Exactly solvable pieces for the spin-1/2 Heisenberg model on a five-coordinated hexagonal net, J = (1/2, 1, 1/4)

Spins 1/2 sit on an infinite five-coordinated hexagonal net. Its 3D cell has six sites (A1 to A6), and A2(−1,−1,0) is A2 shifted by (−1,−1,0) cells. Each cell's 15 bonds form three symmetry classes:
class 1, J₁ = 1/2: A1–A2, A1–A2(−1,−1,0), A3–A5, A3–A5(−1,0,0), A4–A6, A4–A6(0,1,0) (making chains)
class 2, J₂ = 1: A1–A3, A2–A4(0,0,−1), A5–A6 (making dimers)
class 3, J₃ = 1/4: A1–A6(0,0,−1), A1–A6(−1,0,−1), A2–A5, A2–A5(0,1,0), A3–A4, A3–A4(−1,−1,0) (making chains)
H = Σ J Sᵢ·Sⱼ counts each bond once, with ħ = 1. Bound the ground-state energy per site, e.

Decimal bounds are rounded outwards (lower ones down, upper ones up). Gaps and percentages come from the printed numbers.

Let cₖ be the mean of ⟨S·S⟩ over class k. The classes have 1, 1/2 and 1 bonds per site, so e = (1/2)c₁ + (1/2)c₂ + (1/4)c₃. An operator inequality on a small piece, averaged over its symmetry copies, constrains c₁, c₂ and c₃ in any state. Minimizing e under such constraints gives a lower bound. A piece's sites are numbered as listed, and a sum of spins shares its letter with its quantum number.

Single bonds allow −3/4 ≤ c₁, c₂, c₃ ≤ 1/4, so e ≥ −15/16, with the optimum c = (−3/4, −3/4, −3/4).

Stars.
(a) On the two-arm star {A1, A3, A6(0,0,−1)}, K = S₂+S₃ and T = S₁+K give S₁·K = (1/2)T(T+1) − (1/2)K(K+1) − 3/8, with minimum −1 at (K, T) = (1, 1/2) (next 0 at (0, 1/2), then 1/2 at (1, 3/2)). Its bonds 1–2 (class 2) and 1–3 (class 3) give c₂ + c₃ ≥ −1, which the last optimum's −3/2 violates.
(b) On the three-arm star {A1, A2, A3, A2(−1,−1,0)}, K = S₂+S₃+S₄ and T = S₁+K give S₁·K = (1/2)T(T+1) − (1/2)K(K+1) − 3/8, with minimum −5/4 at (K, T) = (3/2, 1) (next −3/4 at (1/2, 0), then 1/4 at (1/2, 1)). Its bonds 1–2, 1–4 (class 1) and 1–3 (class 2) give 2c₁ + c₂ ≥ −5/4, which the last optimum's −9/4 violates.
By (a) and (b), e = (1/4)(c₂ + c₃) + (1/4)(2c₁ + c₂) ≥ −1/4 − 5/16 = −9/16, now at c = (−1/4, −3/4, −1/4).

Complete multipartite pieces.
(c) On the square {A1, A5, A2, A3} (opposite corners first), K = S₁+S₂, L = S₃+S₄ and T = K+L give K·L = (1/2)T(T+1) − (1/2)L(L+1) − (1/2)K(K+1), with minimum −2 at (K, L, T) = (1, 1, 0) (next −1 at (1, 1, 1)). Its bonds 1–3, 2–4 (class 1), 1–4 (class 2) and 2–3 (class 3) give 2c₁ + c₂ + c₃ ≥ −2, which the last optimum's −3/2 satisfies.
They gain nothing, as c = (−1/4, −3/4, −1/4) still satisfies the one inequality kept for these pieces.

Trial states give upper bounds.
Put A2, A3 and A6 down and A1, A4 and A5 up in every cell. Then 6 of 6, 3 of 3 and 6 of 6 bonds are antiparallel, so c = (−1/4, −1/4, −1/4) and e ≤ −5/16 = −0.3125.
On each antiparallel bond of class 2, with i up and j down, now apply exp(−2iθ SˣᵢSʸⱼ), and write s = sin θ, u = cos θ. These gates commute, and a partner of spin S shortens a site's mean spin by u^(2S). Summing 2S over a site's partners gives m = 1. With g = uᵐ⁻¹, a gated bond's ⟨S·S⟩ is multiplied by gᵢgⱼ + s(gᵢ + gⱼ), and any other's by u^(2S) for each partner that its ends don't share:
  c₁ = −(1/4)u²
  c₂ = −1/4 − (1/2)s
  c₃ = −(1/4)u²
At s = 0.67, c ≈ (−0.1378, −0.585, −0.1378) and e ≤ −0.3958.
Or isolate the bonds {A1, A3}, {A2, A4(0,0,−1)} and {A5, A6}, repeated in every cell. Rotation-averaged ground states make all other bonds vanish. So e ≤ (−3 × 3/4)/6 = −3/8 = −0.375.

Each row keeps the pieces above it, except in the last column. Gaps run from the exact fractions above to the −0.3958 of the gated state, relative to its magnitude.
pieces added | inequalities kept for these pieces (the strongest for each left side) | e ≥ | gap | e ≥ from these and single bonds
single bonds | 6 | −0.9375 | 137% | −0.9375
stars | 13 | −0.5625 | 42% | −0.5625
complete multipartite pieces | 1 | −0.5625 | 42% | −0.6875
The last column also rests on:
  for complete multipartite pieces, e = (1/4)c₂ + (1/4)(2c₁ + c₂ + c₃) ≥ −3/16 − 1/2 = −11/16
Of the inequalities kept in all rows together, eleven aren't printed above, as no bound in the table needs them.

So −0.5625 ≤ e ≤ −0.3958. The gated state leaves slack 0.2772 in (a) and 0.3894 in (b). Multiplied by 1/4 and 1/4, that is 42% and 58% of the gap of 0.1667. With e ≤ −0.3958, the inequalities above force c₁ ≤ 0.084.

Varying J₁ alone also uses:
  2c₁ ≥ −1, from equal weights on the two-arm star {A1, A2, A2(−1,−1,0)}
  2c₁ + c₂ + c₃ ≥ −3/2, from equal weights on the four-arm star {A1, A2, A3, A6(0,0,−1), A2(−1,−1,0)}
The bound is then a broken line:
J₁ | optimal c | e ≥
0 to 1 | (−1/4, −3/4, −1/4) | −7/16 − (1/4)J₁
1 to 2 | (−1/2, −1/4, −1/4) | −3/16 − (1/2)J₁